Bounds from the relative motion of a pair: 20 bosons in a 2D trap at coupling 1

In the 2D continuum and in oscillator units, 20 bosons have H = Σ (pᵢ² + rᵢ²)/2 + Σ 1/rᵢⱼ, with 190 pairs. Bound the lowest energy E.

Final and intermediate bounds are rounded outwards (lower ones down, upper ones up), with their coefficients rounded in the safe direction. Gaps come from the printed bounds.

1. Hall and Post's identity. Σ pᵢ² = ((Σ pᵢ)² + Σ (pᵢ − pⱼ)²)/20, and the same holds for positions. So H is the centre of mass, at 1, plus 1/10 of a sum over pairs of h = −∇² + r²/4 + 10/r.

2. The pair. If φu > 0 and Q = r(h − ε)(φu)/φ ≥ 0, then h ≥ ε at that angular momentum, by Barta's inequality. The polynomial u is the series solution of Q = 0, cut off and rounded down.
ε = 5.8, φ = exp(−0.075r²): Q = −ru″ − (1 − 0.3r²)u′ + (10 − 5.5r + 0.2275r³)u.
Then u = 1 + 10r gives Q ≥ 94.5r − 52r² + 0.227r³ + 2.27r⁴ ≥ r(r − 2.731)²(12.625 + 2.27r), term by term.
ε = 6.09, φ = exp(−0.16r²): Q = −ru″ − (1 − 0.64r²)u′ + (10 − 5.45r + 0.1476r³)u.
Then u = 1 + 10r + 23.6r² gives Q ≥ 0.15r + 187.9r² − 98.27r³ + 1.476r⁴ + 3.483r⁵ ≥ r²(r − 2.93)²(21.88 + 3.483r), term by term.
ε = 6.22, φ = exp(−0.2r²): Q = −ru″ − (1 − 0.8r²)u′ + (10 − 5.42r + 0.09r³)u.
Then u = 1 + 10r + 23r² + 20r³ gives Q ≥ 2.58r + 3.8r² + 112r³ − 59.5r⁴ + 2.07r⁵ + 1.8r⁶ ≥ r³(r − 2.96)²(12.72 + 1.8r), term by term.
ε = 6.34, φ = exp(−0.23r²): Q = −ru″ − (1 − 0.92r²)u′ + (10 − 5.42r + 0.0384r³)u.
Then u = 1 + 10r + 23.6r² + 21.2r³ + 7.97r⁴ gives Q ≥ 0.18r + 0.2r² + 0.0304r³ + 23.69r⁴ − 12.97r⁵ + 0.8140r⁶ + 0.3060r⁷ ≥ r⁴(r − 2.98)²(2.637 + 0.3060r), term by term.
The first polynomial gives E ≥ 1 + 19·5.8 = 111.2, and the last E ≥ 1 + 19·6.34 = 121.46.

3. A tangent instead. 1/r is convex in r², so 1/r ≥ 3/(2d) − r²/(2d³) for any d > 0, which leaves a solvable oscillator. The sum of rᵢⱼ² is the particle number times the sum of squared distances from the centre of mass, so only the relative modes soften, to a frequency Ω. Here Ω² = 1 − 20/d³ and the constant is 285/d. Filling shells, the relative modes give at least 19Ω. At and near the optimized d:
d = 2.78: Ω = √(1 − 20/2.78³) ≥ 0.2628 and E ≥ 1 + 19·0.2628 + 285/2.78 ≥ 108.51
d = 3.5: Ω = √(1 − 20/3.5³) ≥ 0.7304 and E ≥ 1 + 19·0.7304 + 285/3.5 ≥ 96.30

4. A trial state. With all 20 in exp(−r²/2), the relative motion has the oscillator energy 19, half of it kinetic, and Σ⟨1/rᵢⱼ⟩ = 190·√(π/2) ≤ 238.13.

5. The upper bound. Stretching only the relative coordinates by t gives ⟨H⟩ ≤ 1 + 19/(2t²) + 19t²/2 + 238.13/t. At t = 2.35, E ≤ 156.52.

Result: 121.46 ≤ E ≤ 156.52. Relative to the trial energy's rise above the free level, 156.52 − 20 = 136.52, the gaps are 33.2% (first polynomial), 25.7% (last polynomial) and 35.2% (tangent). The pair's numerical solution, which guided each ε, would raise 121.46 to 122.29 (uncertified).

Second case. 20 bosons have H = Σ (pᵢ² + rᵢ²)/2 + Σ 3/(2rᵢⱼ), with 190 pairs.

1. Hall and Post's identity. Σ pᵢ² = ((Σ pᵢ)² + Σ (pᵢ − pⱼ)²)/20, and the same holds for positions. So H is the centre of mass, at 1, plus 1/10 of a sum over pairs of h = −∇² + r²/4 + 15/r.

2. The pair.
ε = 7.5, φ = exp(−0.075r²): Q = −ru″ − (1 − 0.3r²)u′ + (15 − 7.2r + 0.2275r³)u.
Then u = 1 + 15r gives Q ≥ 217.8r − 103.5r² + 0.2275r³ + 3.412r⁴ ≥ r(r − 3.16)²(21.79 + 3.412r), term by term.
ε = 7.7, φ = exp(−0.13r²): Q = −ru″ − (1 − 0.52r²)u′ + (15 − 7.18r + 0.1824r³)u.
Then u = 1 + 15r + 54.4r² gives Q ≥ 0.22r + 716.1r² − 333.9r³ + 2.736r⁴ + 9.922r⁵ ≥ r²(r − 3.259)²(67.407 + 9.922r), term by term.
ε = 7.97, φ = exp(−0.2r²): Q = −ru″ − (1 − 0.8r²)u′ + (15 − 7.17r + 0.09r³)u.
Then u = 1 + 15r + 54.4r² + 80.0r³ + 56.0r⁴ gives Q ≥ 0.23r + 0.45r² + 1.082r³ + 459.7r⁴ − 217.5r⁵ + 7.2r⁶ + 5.04r⁷ ≥ r⁴(r − 3.35)²(40.96 + 5.04r), term by term.
ε = 8.078, φ = exp(−0.24r²): Q = −ru″ − (1 − 0.96r²)u′ + (15 − 7.118r + 0.0196r³)u.
Then u = 1 + 15r + 54.4r² + 80.4r³ + 57.7r⁴ + 21.0r⁵ + 3.52r⁶ gives Q ≥ 0.282r + 0.03r² + 0.0484r³ + 0.0588r⁴ + 0.2056r⁵ + 5.697r⁶ − 3.650r⁷ + 0.4116r⁸ + 0.06899r⁹ ≥ r⁶(r − 2.66)²(0.7786 + 0.06899r), term by term.
The first polynomial gives E ≥ 1 + 19·7.5 = 143.5, and the last E ≥ 1 + 19·8.078 ≥ 154.48.

3. A tangent instead. Here Ω² = 1 − 30/d³ and the constant is 427.5/d. Filling shells, the relative modes give at least 19Ω. At and near the optimized d:
d = 3.15: Ω = √(1 − 30/3.15³) ≥ 0.2004 and E ≥ 1 + 19·0.2004 + 427.5/3.15 ≥ 140.52
d = 3.9: Ω = √(1 − 30/3.9³) ≥ 0.7030 and E ≥ 1 + 19·0.7030 + 427.5/3.9 ≥ 123.97

4. A trial state. As in the last case.

5. The upper bound. Stretching only the relative coordinates by t gives ⟨H⟩ ≤ 1 + 19/(2t²) + 19t²/2 + 357.20/t. At t = 2.68, E ≤ 203.84.

Result: 154.48 ≤ E ≤ 203.84. Relative to the trial energy's rise above the free level, 203.84 − 20 = 183.84, the gaps are 32.8% (first polynomial), 26.8% (last polynomial) and 34.4% (tangent). The pair's numerical solution would raise 154.48 to 154.92 (uncertified).

Third case. 20 bosons have H = Σ (pᵢ² + rᵢ²)/2 + Σ 2/rᵢⱼ, with 190 pairs.

1. Hall and Post's identity. Σ pᵢ² = ((Σ pᵢ)² + Σ (pᵢ − pⱼ)²)/20, and the same holds for positions. So H is the centre of mass, at 1, plus 1/10 of a sum over pairs of h = −∇² + r²/4 + 20/r.

2. The pair.
ε = 8.9, φ = exp(−0.05r²): Q = −ru″ − (1 − 0.2r²)u′ + (20 − 8.7r + 0.24r³)u.
Then u = 1 + 20r gives Q ≥ 391r − 170r² + 0.24r³ + 4.8r⁴ ≥ r(r − 3.42)²(33.07 + 4.8r), term by term.
ε = 9.2, φ = exp(−0.13r²): Q = −ru″ − (1 − 0.52r²)u′ + (20 − 8.68r + 0.1824r³)u.
Then u = 1 + 20r + 97r² + 190r³ gives Q ≥ 3.32r + 66.8r² + 3050r³ − 1350r⁴ + 17.6r⁵ + 34.6r⁶ ≥ r³(r − 3.441)²(255.71 + 34.6r), term by term.
ε = 9.42, φ = exp(−0.175r²): Q = −ru″ − (1 − 0.7r²)u′ + (20 − 8.72r + 0.1275r³)u.
Then u = 1 + 20r + 97.8r² + 199r³ + 204r⁴ gives Q ≥ 0.08r + 4.6r² + 0.2315r³ + 2765r⁴ − 1196r⁵ + 25.37r⁶ + 26.01r⁷ ≥ r⁴(r − 3.604)²(212.85 + 26.01r), term by term.
ε = 9.59, φ = exp(−0.225r²): Q = −ru″ − (1 − 0.9r²)u′ + (20 − 8.69r + 0.0475r³)u.
Then u = 1 + 20r + 97.82r² + 200.0r³ + 207.8r⁴ + 118.3r⁵ + 36.47r⁶ gives Q ≥ 0.03r + 0.6r² + 1.2677r³ + 1.45r⁴ + 0.02445r⁵ + 243.22r⁶ − 110.12r⁷ + 5.6192r⁸ + 1.7323r⁹ ≥ r⁶(r − 3.648)²(18.258 + 1.7323r), term by term.
The first polynomial gives E ≥ 1 + 19·8.9 = 170.1, and the last E ≥ 1 + 19·9.59 ≥ 183.2.

3. A tangent instead. Here Ω² = 1 − 40/d³ and the constant is 570/d. Filling shells, the relative modes give at least 19Ω. At and near the optimized d:
d = 3.45: Ω = √(1 − 40/3.45³) ≥ 0.1609 and E ≥ 1 + 19·0.1609 + 570/3.45 ≥ 169.2
d = 4.3: Ω = √(1 − 40/4.3³) ≥ 0.7049 and E ≥ 1 + 19·0.7049 + 570/4.3 ≥ 146.9

4. A trial state. As in the last case.

5. The upper bound. Stretching only the relative coordinates by t gives ⟨H⟩ ≤ 1 + 19/(2t²) + 19t²/2 + 476.26/t. At t = 2.9, E ≤ 246.3.

Result: 183.2 ≤ E ≤ 246.3. Relative to the trial energy's rise above the free level, 246.3 − 20 = 226.3, the gaps are 33.7% (first polynomial), 27.9% (last polynomial) and 34.1% (tangent). The pair's numerical solution would raise 183.2 to 184.0 (uncertified).